Zero-point energy of HSeI with the exact kinetic energy

In HSeI, let ρ₁ and ρ₂ be the vectors from the central Se to H and I, in units of 1.473 and 2.545 Å, and θ the angle between them. Put uᵢ = 1/|ρᵢ|, zᵢ = 1 − uᵢ and d = cos θ + 0.076. With the commonest isotopes and the centre of mass removed, in cm⁻¹,

H = −7.709∇₁² − 0.02051∇₂² − (0.3118∇₁ + 0.1805∇₂)² + V₁ + V₂ + (7.709u₁² + 0.02051u₂²)(2090d² + 560d³) + W,
V₁ = 185000z₁² − 57000z₁³ + 30000z₁⁶,
V₂ = 285000z₂² − 753000z₂³ + 3×10⁸ z₂⁶,
W = −1700z₁z₂ + 3400z₁u₁d − 16000z₂u₁d.

The potential was fitted to B3LYP/def2-TZVPP gradients near equilibrium, except for the sixth powers, which were added to keep each Vᵢ above most of its quadratic term. The rounded numbers define H. Bound the lowest of its levels E₀ ≤ E₁ ≤ … with zero angular momentum. All claims are about this model, not about experiment.

Bounds, including any figure marked "at least", are rounded outwards (lower ones down, upper ones up), and the coefficients of inequalities in the safe direction. Gaps and percentages come from the printed bounds.

Three steps lead to a solvable operator below H. The term with the sum of gradients is the central Se atom's kinetic energy, which is nonnegative and is dropped. By Sturm's theorem V₁ ≥ 151000z₁² and V₂ ≥ 236000z₂². And completing squares, −1700z₁z₂ ≥ −173z₁² − 4180z₂², 3400z₁u₁d ≥ −3000z₁² − 125·7.709u₁²d² and −16000z₂u₁d ≥ −66500z₂² − 125·7.709u₁²d²; the bend on the other bond is lowered by the same 250d², to match.

At zero angular momentum ψ depends only on the lengths ρᵢ and on c = cos θ, and on ρ₁ρ₂ψ each −∇ᵢ² acts as −∂²/∂ρᵢ² + uᵢ²L², with L² = −∂_c(1 − c²)∂_c. What is left therefore separates, since both bonds see the same angular operator L² + 1840d² + 560d³. Its lowest levels λ are at least 41.94 and 126.02, as found in Legendre polynomials with the potential among high degrees replaced by its minimum.

Each bond is then a Kratzer problem k(−∂²/∂ρ² + λu²) + Dz², with levels D(1 − g/n²) for g = D/k and n = v + ½ + √(g + λ + ¼), v = 0, 1, …. For Se–H, k = 7.709 and D = 151000 − 173 − 3000 = 147827, so g ≈ 19175.9 and the lowest has n − √g ≈ 0.652252 and an energy of at least 1382.8. For Se–I, k = 0.02051 and D = 236000 − 4180 − 66500 = 165320, so g ≈ 8060460 and the lowest has n − √g ≈ 0.507430 and an energy of at least 59.07. Adding the two bonds' energies at the same λ, for quanta (v₁, v₂, angular), gives E₀ ≥ 1441.87 from (0, 0, 0), E₁ ≥ 1558.21 from (0, 1, 0), E₂ ≥ 1674.42 from (0, 2, 0) and E₃ ≥ 1790.51 from (0, 3, 0) (100 ms).

That bound on E₀ is 219.0 under the best upper bound below, or 13% of E₀. In the best trial state below (uncertified), the central atom's kinetic energy accounts for 46.5 of it, the lowered stretching curves for 118.6 and the cross terms for 44.5; the other 9.4 is gained by relaxing the state.

Temple's inequality needs a bound on E₁ above E₀ ≈ 1660.9, and 1558.21 is below it. Call the separable operator H₀. The levels of H₀ + t(H − H₀) rise with t, so a lower bound at one t holds at all larger t, and for H. If at some t a level's Ritz value is under the known bound on the next, Lehmann's method bounds that level and all lower ones from below. Starting from the separable state (0, 3, 0), with 520 functions (28 s):

t | known | Ritz value of the level beneath, at this t | new bounds
0.22 | E₃ ≥ 1790.51 | 1782.1 | E₂ ≥ 1782.1
0.6 | E₂ ≥ 1782.1 | 1768.9 | E₁ ≥ 1768.8

Now take ρ₁^154.5 exp(−154ρ₁) ρ₂^2319 exp(−2317ρ₂) (1 − cos θ)^24(1 + cos θ)^21 times a polynomial in ρ₁, ρ₂ and cos θ. All integrals are rational multiples of its norm (4.0 s). The Ritz energy ε is an upper bound, and with E₁ ≥ 1768.8 and the variance σ², Temple's lower bound is ε − σ²/(1768.8 − ε), provided that the denominator is positive.

degree | functions | ε | σ² | Temple's bound | gap/E₀
0 | 1 | 1668 | 5793 | 1610 | 3.5%
2 | 10 | 1662 | 1466 | 1647 | 0.90%
4 | 35 | 1660.89 | 64.98 | 1660.27 | 0.037%
6 | 84 | 1660.862 | 7.524 | 1660.791 | 0.0043%
8 | 165 | 1660.8601 | 0.9507 | 1660.8512 | 0.00054%
10 | 286 | 1660.8599 | 0.1471 | 1660.8585 | 8.4×10⁻⁵%

So 1660.8585 ≤ E₀ ≤ 1660.8599 for HSeI. The harmonic frequencies of this H are 2403.8, 708.7 and 244.0, and half their sum, 1678.25, is too high by at least 17. The best state has ⟨z₁⟩ = 0.00988, ⟨z₂⟩ = 0.00117 and ⟨d⟩ = −0.0055, uncertified.

Gaps and ratios use the printed bounds unless stated. Intermediate decimals and uncertified values are each rounded from full precision, but the half sum and the gain from relaxing use the printed ones. The final lower bound is the row of degree 10.